The order of the low levels of BeH₃⁵⁺ (line, R = 1.25 bohr)

Two electrons move in the continuum around fixed nuclei: Be, H(1), H(2) and H(3) lie on a line in that order, with spacing R, where R = 1.25. In atomic units Ĥ = h₁ + h₂ + 1/r₁₂, with h = −∇²/2 − 4/r_Be − 1/r_H(1) − 1/r_H(2) − 1/r_H(3). Energies omit the nuclear repulsion, 2·1/1.25 + 4/1.25 + 1/2.5 + 4/2.5 + 4/3.75 ≈ 7.867. The point group is C∞v, of whose rotations about the z axis only multiples of 45° are used to sort the states. Levels are numbered 1¹Σ⁺, 2¹Σ⁺, … in each sector. How much of their order can be proved?

Bounds are rounded outwards (lower ones down, upper ones up). Gaps come from the printed numbers.

The states of h below −1.52 are counted by the eigenvalues above 1 of its Birman–Schwinger kernel. Expanding that in 1540 Sturmians, with a bound on the rest, shows that eigenvalue number 19 is at most 0.958, so there are only 18: 8×σ + 4×π + δ. Gaussian orbitals |i⟩ approximate those, and 4×σ + 2×π more allow for correlation. Bounds on their residuals prove h ≥ Σ eᵢ|i⟩⟨i| − 1.52(1 − P), where P projects on all 26. These are the main ones used below, with their radius about the centre of charge, their mean inverse distance from each kind of centre (which shows where they sit) and their e:

orbital | √⟨r²⟩ | ⟨1/r_Be⟩ | ⟨1/r_H(1)⟩ | ⟨1/r_H(2)⟩ | ⟨1/r_H(3)⟩ | e
1σ | 1.14 | 3.99 | 0.81 | 0.40 | 0.27 | −9.476
2σ | 1.01 | 0.93 | 1.55 | 0.77 | 0.40 | −4.305
1π | 1.52 | 1.03 | 0.73 | 0.42 | 0.28 | −3.347
3σ | 1.87 | 0.58 | 0.74 | 1.22 | 0.79 | −3.183
4σ | 2.1 | 1.04 | 0.52 | 0.36 | 0.26 | −3.028
2π | 2.0 | 0.55 | 0.63 | 0.60 | 0.41 | −2.293
5σ | 2.4 | 0.55 | 0.70 | 0.66 | 0.80 | −2.280

Without repulsion a configuration has its bare energy, the sum of its e. A state with an electron outside P is only known to lie above −9.476 − 1.52 = −10.996, a ceiling on every bound from these orbitals. Bazley's projection restores part of the repulsion: by Cauchy–Schwarz, 1/r₁₂ is at least the operator that is (Q r₁₂ Q)⁻¹ on a set Q of configurations and 0 elsewhere, so that replacement lowers every level. Here Q holds all 676 products, and the true Ĥ in the same space gives upper bounds (42 s). Each gap is relative to the level's distance below the one-electron ion at −9.474.

level | leading configuration (uncertified) | its bare energy | lower | upper | gap
1¹Σ⁺ | (1σ)² 98% | −9.476 − 9.476 = −18.952 | −16.832 | −16.597 | 3.3%
1³Σ⁺ | 1σ 2σ 95% | −9.476 − 4.305 = −13.781 | −13.046 | −13.034 | 0.34%
2¹Σ⁺ | 1σ 2σ 90% | −9.476 − 4.305 = −13.781 | −12.984 | −12.954 | 0.86%
2³Σ⁺ | 1σ 3σ 88% | −9.476 − 3.183 = −12.659 | −12.164 | −12.150 | 0.52%
3¹Σ⁺ | 1σ 3σ 82% | −9.476 − 3.183 = −12.659 | −12.123 | −12.090 | 1.3%
1³Π | 1σ 1π 94% | −9.476 − 3.347 = −12.823 | −11.980 | −11.955 | 1.0%
1¹Π | 1σ 1π 89% | −9.476 − 3.347 = −12.823 | −11.922 | −11.877 | 1.9%
3³Σ⁺ | 1σ 4σ 92% | −9.476 − 3.028 = −12.504 | −11.731 | −11.710 | 0.94%
4¹Σ⁺ | 1σ 4σ 88% | −9.476 − 3.028 = −12.504 | −11.647 | −11.591 | 2.6%
4³Σ⁺ | 1σ 5σ 89% | −9.476 − 2.280 = −11.756 | −11.283 | −11.244 | 2.2%
2³Π | 1σ 2π 90% | −9.476 − 2.293 = −11.769 | −11.277 | −11.253 | 1.3%
2¹Π | 1σ 2π 85% | −9.476 − 2.293 = −11.769 | −11.260 | −11.224 | 2.1%
5¹Σ⁺ | 1σ 5σ 84% | −9.476 − 2.280 = −11.756 | −11.258 | −11.202 | 3.2%

The same calculation puts every other level at −11.075 or above, so exactly 5·1 + 2·2 + 4·3 + 2·6 = 33 states lie lower, counting each level's spin and spatial degeneracy. The proved order is 1¹Σ⁺ < 1³Σ⁺ < 2¹Σ⁺ < 2³Σ⁺ < 3¹Σ⁺ < 1³Π < 1¹Π < 3³Σ⁺ < 4¹Σ⁺ < {4³Σ⁺, 2³Π, 2¹Π, 5¹Σ⁺}, with overlapping enclosures in braces. Repulsion puts 3¹Σ⁺ below 1¹Π, although 1σ 3σ starts 0.164 above 1σ 1π.

Separate Temple–Lehmann bounds with correlated Gaussians narrow 1¹Σ⁺ to [−16.6124764, −16.6124582], 1³Σ⁺ to [−13.036750, −13.036427], 2¹Σ⁺ to [−12.95935, −12.95854] and 1³Π to [−11.961501, −11.960608].

Where one configuration makes up at least half of both a triplet and a singlet of the same symmetry, the best of these enclosures test Hund's rule. The means are those of the pure configuration in each spin:

configuration | levels | ⟨r₁₂⟩ | ⟨1/r₁₂⟩ | singlet − triplet | lower level
1σ 2σ | 1³Σ⁺, 2¹Σ⁺ | 1.48, 1.44 | 0.800, 0.932 | [0.077077, 0.078210] | triplet
1σ 3σ | 2³Σ⁺, 3¹Σ⁺ | 2.48, 2.46 | 0.533, 0.594 | [0.027, 0.074] | triplet
1σ 1π | 1³Π, 1¹Π | 1.29, 1.22 | 0.931, 1.08 | [0.038608, 0.084501] | triplet
1σ 4σ | 3³Σ⁺, 4¹Σ⁺ | 1.47, 1.44 | 0.817, 0.992 | [0.063, 0.140] | triplet
1σ 5σ | 4³Σ⁺, 5¹Σ⁺ | 2.68, 2.67 | 0.519, 0.556 | [−0.014, 0.081] | undecided
1σ 2π | 2³Π, 2¹Π | 2.31, 2.30 | 0.531, 0.560 | [−0.007, 0.053] | undecided